A Delsarte–Yudin test of an eigenspace embedding of the Gosset graph as a ground state of exp(−4r²) on S⁶

N = 56 classical particles lie on the unit sphere in ℝ⁷, and r is the chord between two. The energy E sums exp(−4r²) over all 1540 pairs, and E₀ is its minimum. The candidate is the vertices of the Gosset graph, which is distance-regular with intersection array {27, 10, 1; 1, 10, 27}, projected on the eigenspace 9 of its adjacency matrix and normalized.

Bounds are rounded outwards (lower ones down, upper ones up).

A vertex has 27, 27, 1 others at graph distances 1, 2, 3. The eigenvalue equation for the inner products t_i at distance i reads 27t₁ = 9, 1 + 16t₁ + 10t₂ = 9t₁, 10t₁ + 16t₂ + t₃ = 9t₂, so they are 1/3, −1/3, −1. Their squares sum to 8 over all vertices, which confirms the dimension 56/8 = 7.

With t = x·y = 1 − r²/2, a pair has f(t) = exp(8t − 8). The zonal polynomials of S⁶ are P₁ = t, P₂ = (7t² − 1)/6, P₃ = (3t³ − t)/2, P₄ = (33t⁴ − 18t² + 1)/16, P₅ = (143t⁵ − 110t³ + 15t)/48, P₆ = (143t⁶ − 143t⁴ + 33t² − 1)/32, … Decimals are calculated from unrounded values, and then rounded.
t | partners n | f | P₂ | P₃ | P₄ | P₅
−1 | 1 | 1.125352×10⁻⁷ | 1 | −1 | 1 | −1
−1/3 | 27 | 2.330910×10⁻⁵ | −1/27 | 1/9 | −1/27 | −23/729
1/3 | 27 | 0.00482795 | −1/27 | −1/9 | −1/27 | 23/729
So E/N = ½ Σ n f = 0.06549205. The candidate's structure factors S_k = 1 + Σ n P_k are S₁ = 0, S₂ = 0, S₃ = 0, S₄ = 0, S₅ = 0, S₆ = 104/27, so it's a 5-design. Any configuration's S_k are sums of squares, and for h = Σ c_k P_k,
2E/N = 56c₀ − h(1) + Σ n (f − h) + Σ_(k≥1) c_k S_k.
A bound needs h ≤ f and c₁, c₂, … ≥ 0.

Equality needs h to touch f at each of the candidate's values of t, tangentially except at −1. That takes degree 4, which the design's strength covers. The divided differences of f at −1, −1/3, −1/3, 1/3, 1/3 are
order 0: 1.125352×10⁻⁷, 2.330910×10⁻⁵, 2.330910×10⁻⁵, 0.00482795, 0.00482795
order 1: 3.479485×10⁻⁵, 0.0001864728, 0.007206961, 0.0386236
order 2: 0.0002275169, 0.01053073, 0.04712496
order 3: 0.007727412, 0.05489134
order 4: 0.03537294
Newton's products expand as
t + 1 = 1 + P₁
(t + 1)(t + 1/3) = 10/21 + (4/3) P₁ + (6/7) P₂
(t + 1)(t + 1/3)² = 22/63 + (10/9) P₁ + (10/7) P₂ + (2/3) P₃
(t + 1)(t + 1/3)²(t − 1/3) = 8/189 + (8/27) P₁ + (152/231) P₂ + (8/9) P₃ + (16/33) P₄
So h = 0.004338978 + 0.01940504 P₁ + 0.03450988 P₂ + 0.03659423 P₃ + 0.01715052 P₄. The slack f − h = (t + 1)(t + 1/3)²(t − 1/3)² f⁽⁵⁾(ξ)/120 is nonnegative, like every derivative of f.

Hence E₀/N ≥ (56c₀ − h(1))/2 ≈ (56 × 0.004338978 − 0.1119986)/2. Both slack sums vanish exactly on the candidate, so it is a ground state, and 0.0654920 ≤ E₀/N ≤ 0.0654921. Newton's products have no negative coefficient on P₁, P₂, …, so the proof works for every f with nonnegative derivatives: the candidate is universally optimal in Cohn and Kumar's sense.

Lower degrees give 0.007 (degree 1, contacts at −0.018), 0.019 (degree 2, contacts at −1, 0.111) and 0.0556 (degree 3, contacts at −0.422, 0.297).